Is there a complete gap above band 1 of an oblique lattice with plane group p2?

An atom in the infinite continuum has H = −∇² + V with

V = 0.8 cos y + 0.6 cos(x − y).

The coordinates are the phases bᵢ·r of the cell's reciprocal basis, so ∇² = ∂x² + 0.5∂x∂y + 1.25∂y², with energies in units of ħ²b₁²/2m. Reciprocal vectors G = (h, j) have integer entries, and |G|² = h² + 0.5hj + 1.25j². Bound Δ = min E₂(k) − max E₁(k), over the whole Brillouin zone of the primitive cell. Γ is the point k = 0.

Bounds are rounded outwards (lower ones down, upper ones up), and squared distances are rounded up. Percentages and bounds on Δ come from the printed numbers, unless marked “before rounding” or “by slope”.

Term by term, V ≥ v = −(0.8×1 + 0.6×1) = −1.4. Treated as separate oscillators (uncertified), the wells give Δ ≈ 0.82.

well at (in units of π) | per primitive cell | V | curvatures κ | quanta √(2κ) | lowest level
(0, 1) | 1 | −1.40 | 0.332, 1.72 | 0.815, 1.85 | −0.07

Symmetry and time reversal leave 1/2 of the zone, a polygon with corners (5/38, −10/19), (−5/38, 10/19), (23/38, −8/19), (15/38, 8/19) and (15/38, −11/19), where |k|² ≤ 35/76. Plane waves up to a cutoff give upper bounds. On the rest H(k) ≥ d(G) = (|G| − |k|max)² − 1.4. If every d exceeds 0.7, subtracting Σ V|G⟩⟨G|V/(d − 0.7) over them (Schur) gives a lower matrix, whose levels below 0.7 are lower bounds at every k. Where a coarse search puts the edges, the two matrices give:

G² up to | waves | least d | E₁ at (1/2, −1/2) | E₂ at (1/2, 0)
4 | 11 | (√4.25 − 0.679)² − 1.4 ≈ 0.5 | ≤ −0.138, no lower bound | ≤ 0.122, no lower bound
7 | 23 | (√8.75 − 0.679)² − 1.4 ≈ 3.8 | [−0.2003, −0.1988] | [0.09975, 0.09997]
17 | 51 | (√18.25 − 0.679)² − 1.4 ≈ 11.5 | [−0.199778, −0.199774] | [0.099844, 0.099845]

With 51 waves, the symmetry points and corners show that Δ ≤ 0.1 + 0.2 = 0.3:

k | levels for V = 0 | E₁ | E₂
Γ | 0, 1 (×2) | [−0.335, −0.334] | [0.601, 0.602]
(1/2, 0) | 1/4 (×2) | [−0.221, −0.220] | [0.099, 0.100]
(0, 1/2) | 5/16 (×2) | [−0.271, −0.270] | [0.421, 0.422]
(1/2, −1/2) | 7/16 (×2) | [−0.200, −0.199] | [0.238, 0.239]
(5/38, −10/19) | 0.33 (×2) | [−0.261, −0.260] | [0.392, 0.393]
(23/38, −8/19) | 0.46 (×3) | [−0.207, −0.206] | [0.234, 0.235]

In between, use that H(k) − |k|² is affine in k. Cut the domain into six cells and freeze the lowest state of each centre. Its energy is at least E₁ and convex in k, so the corners prove E₁ ≤ 0.015:

corners | top Ritz value there
(0, 0), (−5/38, 10/19), (15/38, 8/19) | −0.207, −0.198, −0.089
(5/38, −10/19), (0, 0), (5/19, −1/19) | −0.121, −0.305, −0.261
(5/38, −10/19), (23/38, −8/19), (5/19, −1/19) | −0.162, −0.084, −0.207
(5/38, −10/19), (23/38, −8/19), (15/38, −11/19) | −0.192, −0.104, −0.198
(5/19, −1/19), (0, 0), (15/38, 8/19) | −0.262, −0.294, −0.015
(5/19, −1/19), (23/38, −8/19), (15/38, 8/19) | −0.246, 0.001, 0.015

For E₂, cut the domain afresh, and in each cell add to the lower matrix a large multiple of the projector on the centre's lowest state. That has rank one, so the least eigenvalue μ is still at most E₂. For any point c, μ − |k − c|² is concave in k, so its least value at the corners bounds the whole cell. With rounded entries this gives E₂ ≥ −0.008:

corners | μ there | c | squared distance to c | least difference
(0, 0), (−5/38, 10/19), (15/38, 8/19) | 0.563, 0.388, 0.146 | (0.37, 0.4) | 0.411, 0.240, 0.002 | 0.144
(5/38, −10/19), (0, 0), (5/19, −1/19) | 0.333, 0.601, 0.272 | (0.21, −0.25) | 0.113, 0.096, 0.057 | 0.215
(5/38, −10/19), (23/38, −8/19), (5/19, −1/19) | 0.314, 0.128, 0.280 | (0.51, −0.39) | 0.193, 0.009, 0.162 | 0.118
(5/38, −10/19), (23/38, −8/19), (15/38, −11/19) | 0.335, 0.149, 0.234 | (0.54, −0.44) | 0.194, 0.006, 0.056 | 0.141
(5/19, −1/19), (0, 0), (15/38, 8/19) | 0.280, 0.571, 0.143 | (0.36, 0.28) | 0.164, 0.278, 0.029 | 0.114
(5/19, −1/19), (23/38, −8/19), (15/38, 8/19) | 0.240, 0.197, 0.213 | (0.5, −0.01) | 0.064, 0.201, 0.221 | −0.008

Conversely, E₁ ≥ −0.1997779 at (1/2, −1/2) and E₂ ≤ 0.0998447 at (1/2, 0), so Δ ≤ 0.2996226. The slack is the distance to that, as a share of its size. Now bisect the worst cell repeatedly, each half keeping its parent's bound if that is better. Here the corner values and distances aren't rounded. For comparison, the last column uses only that √(E + 1.4) has slope at most 1 in k, with at least as many cells.

cells | max E₁ ≤ | min E₂ ≥ | Δ ≥ | slack | time | Δ ≥, by slope
3 + 3 | 0.177 | −0.144 | −0.321 | 207% | 12 ms | −2.855
6 + 6 | 0.015 | −0.006 | −0.021 | 107% | 31 ms | −1.891
24 + 24 | −0.160 | 0.094 | 0.254 | 15% | 0.1 s | −0.502
100 + 100 | −0.19879 | 0.09984 | 0.29863 | 0.33% | 0.6 s | 0.003
400 + 100 | −0.1997739 | 0.0998443 | 0.2996182 | 0.0015% | 1.3 s | 0.199

So 0.2996182 ≤ Δ ≤ 0.2996226, and the gap is complete. Before rounding, the cutoff's uncertainty in the two levels behind the upper bound makes up 96% of this interval. Discarding the cells whose bounds rule them out puts the maximum within 0.05 of (1/2, −1/2) and the minimum within 0.0012 of (1/2, 0), up to symmetry, so the gap is indirect. The oscillator estimate is about 2.7 times the gap.

The same proof at other depths gives:

V scaled by | max E₁ | min E₂ | Δ
0.25 | [0.329, 0.330] | [0.240, 0.241] | [−0.090, −0.088]
0.5 | [0.171, 0.173] | [0.211, 0.212] | [0.038, 0.041]
0.75 | [−0.006, −0.005] | [0.164, 0.165] | [0.169, 0.171]
1 | [−0.1997779, −0.1997739] | [0.0998443, 0.0998447] | [0.2996182, 0.2996226]

The gap opens between 0.25 and 0.5 times this depth.